Lehmann's bounds on two ¹A₁ levels of two electrons on charges 3/2, 3/2, 1/2 and 3/2 (60° rhombus, R = 1.5 bohr)

Two electrons move in the continuum around fixed point charges: X(1), X(2), X(3) and X(4) go round a rhombus of side R, whose angle at X(1) is 60°, where R = 1.5. In atomic units Ĥ = h₁ + h₂ + 1/r₁₂, with h = −∇²/2 − (3/2)/r_X(1) − (3/2)/r_X(2) − (1/2)/r_X(3) − (3/2)/r_X(4). Energies omit the Coulomb energy among the centres, 2·(3/4)/1.5 + 3·(9/4)/1.5 + (3/4)/2.598 ≈ 5.789. The point group is C2v, with X(1) at (0, 0, 1.04), X(2) at (0, 0.75, −0.26), X(3) at (0, 0, −1.56) and X(4) at (0, −0.75, −0.26). In the sector ¹A₁ (totally symmetric), the levels are E₀ ≤ E₁ ≤ …, with each multiplet counted once. Enclose the lowest few together.

Energy bounds are rounded outwards (lower ones and ρ down, upper ones up), and certified gaps are rounded up. The height above E₀ and its percentage come from the printed bounds.

The states of h below −0.61 are counted by the eigenvalues above 1 of its Birman–Schwinger kernel. Expanding that in 1540 Sturmians, with a bound on the rest, shows that eigenvalue number 30 is at most 0.959, so there are only 29: 12×a₁ + 7×b₂ + 7×b₁ + 3×a₂. Gaussian orbitals |i⟩ approximate those, and 4×a₁ + 2×b₂ + b₁ + a₂ more allow for correlation. Bounds on their residuals prove h ≥ Σ eᵢ|i⟩⟨i| − 0.61(1 − P), where P projects on all 37. These are the main ones used below, with their radius about the centre of charge, their mean inverse distance from each kind of centre (which shows where they sit) and their e:

orbital | √⟨r²⟩ | ⟨1/r_X(1)⟩ | ⟨1/r_X(2)⟩ | ⟨1/r_X(3)⟩ | e
1a₁ | 1.04 | 1.01 | 1.13 | 0.62 | −3.890
2a₁ | 1.41 | 1.36 | 0.79 | 0.62 | −2.757
1b₂ | 1.32 | 0.64 | 1.20 | 0.59 | −2.754
3a₁ | 2.2 | 0.53 | 0.61 | 0.82 | −1.723
4a₁ | 2.3 | 0.58 | 0.56 | 0.53 | −1.538
5a₁ | 2.5 | 0.46 | 0.49 | 0.41 | −1.261

Without repulsion a configuration has its bare energy, the sum of its e. A state with an electron outside P is only known to lie above −3.890 − 0.61 = −4.500, a ceiling on every bound from these orbitals. Bazley's projection restores part of the repulsion: by Cauchy–Schwarz, 1/r₁₂ is at least the operator that is (Q r₁₂ Q)⁻¹ on a set Q of configurations and 0 elsewhere, so that replacement lowers every level.

Alone in Q, a configuration is lifted by 1/⟨r₁₂⟩, which is less than its true ⟨1/r₁₂⟩, while the others stay at their bare energies. The lowest few are:

sector | configuration | bare | ⟨r₁₂⟩ | bare + 1/⟨r₁₂⟩ | ⟨1/r₁₂⟩
¹A₁ | (1a₁)² | −3.890 − 3.890 = −7.780 | 1.346 | −7.04 | 0.959
¹A₁ | 1a₁ 2a₁ | −3.890 − 2.757 = −6.647 | 1.353 | −5.91 | 0.980
¹A₁ | 1a₁ 3a₁ | −3.890 − 1.723 = −5.613 | 2.242 | −5.17 | 0.615
¹A₁ | (2a₁)² | −2.757 − 2.757 = −5.514 | 1.726 | −4.93 | 0.829
¹A₁ | (1b₂)² | −2.754 − 2.754 = −5.508 | 1.674 | −4.91 | 0.844
¹A₁ | 1a₁ 4a₁ | −3.890 − 1.538 = −5.428 | 2.322 | −5.00 | 0.570
¹A₁ | 1a₁ 5a₁ | −3.890 − 1.261 = −5.151 | 2.513 | −4.75 | 0.493

That projection supplies a ρ ≤ Eₙ. Take the lowest n Ritz functions ψ of K correlated Gaussians, with upper bounds λ and residuals r = (Ĥ − λ)ψ. If their matrix of (Ĥ − x)(Ĥ − ρ) has k negative eigenvalues, then at least k levels lie between x and ρ, so Eₙ₋ₖ > x. That is Lehmann's bound. Even with half its kinetic energy, h is certified to stay above −5. So with T the electrons' kinetic energy and any s > 0, Ĥ + c ≥ (T + s)/2 for c = 10 + s/2. Dividing the product by Ĥ + c gives a weighted bound, in which (ρ + c)μ takes the place of ‖r‖² when x is near λ, for a certified μ ≥ 2⟨r|(T + s)⁻¹|r⟩. For comparison, "one by one" estimates the gap from applying that to single functions from the top down, each taking as its ρ the better of the result for the level above and Bazley's bound on it.

¹A₁ has 16·17/2 (a₁⊗a₁) + 9·10/2 (b₂⊗b₂) + 8·9/2 (b₁⊗b₁) + 4·5/2 (a₂⊗a₂) = 227 configurations. With Q made from the lowest orbitals:

orbitals | size of Q | E₀ ≥ | E₁ ≥ | E₂ ≥
1 | 1 | −7.038 | −6.647 | −5.613
2 | 3 | −7.023 | −5.905 | −5.613
3 | 4 | −7.005 | −5.902 | −5.613
4 | 5 | −7.001 | −5.902 | −5.613
6 | 12 | −6.981 | −5.891 | −5.154
9 | 21 | −6.980 | −5.883 | −5.154
13 | 34 | −6.974 | −5.868 | −5.148
29 | 140 | −6.967 | −5.858 | −5.135
33 | 183 | −6.948 | −5.844 | −5.119
37 | 227 | −6.938 | −5.822 | −5.113

Take n = 2, ρ = −5.113, s = 2 and c = 11. In brackets is each Ritz value's gap to its weighted lower bound, with both rounded outwards:

K | λ₀ | λ₁ | seconds
8 | −6.865 (0.234) | −5.719 (0.879) | 0.6
16 | −6.886 (0.096) | −5.757 (0.314) | 1.2
32 | −6.896 (0.024) | −5.770 (0.084) | 2.8
64 | −6.8989 (0.0039) | −5.774 (0.016) | 8.5
128 | −6.89936 (0.00066) | −5.7750 (0.0025) | 26
256 | −6.899431 (0.000078) | −5.77514 (0.00030) | 100

At K = 256, the certified gaps compare with the estimates from the matrix's diagonal alone:

level | ‖r‖²/(ρ − λ) | unweighted gap | μ(ρ + c)/(ρ − λ) | weighted gap | one by one
E₀ | 0.106/1.786431 ≈ 0.059 | 0.060 | 2.35×10⁻⁵·5.887/1.786431 ≈ 7.7×10⁻⁵ | 0.000078 | 0.00011
E₁ | 0.103/0.66214 ≈ 0.16 | 0.16 | 3.30×10⁻⁵·5.887/0.66214 ≈ 0.00029 | 0.00030 | 0.00029

level | leading configurations (uncertified) | best enclosure | height above E₀
E₀ | (1a₁)² 97% | [−6.899509, −6.899431] | —
E₁ | 1a₁ 2a₁ 94% | [−5.77544, −5.77514] | [1.123991, 1.124369] (±0.017%)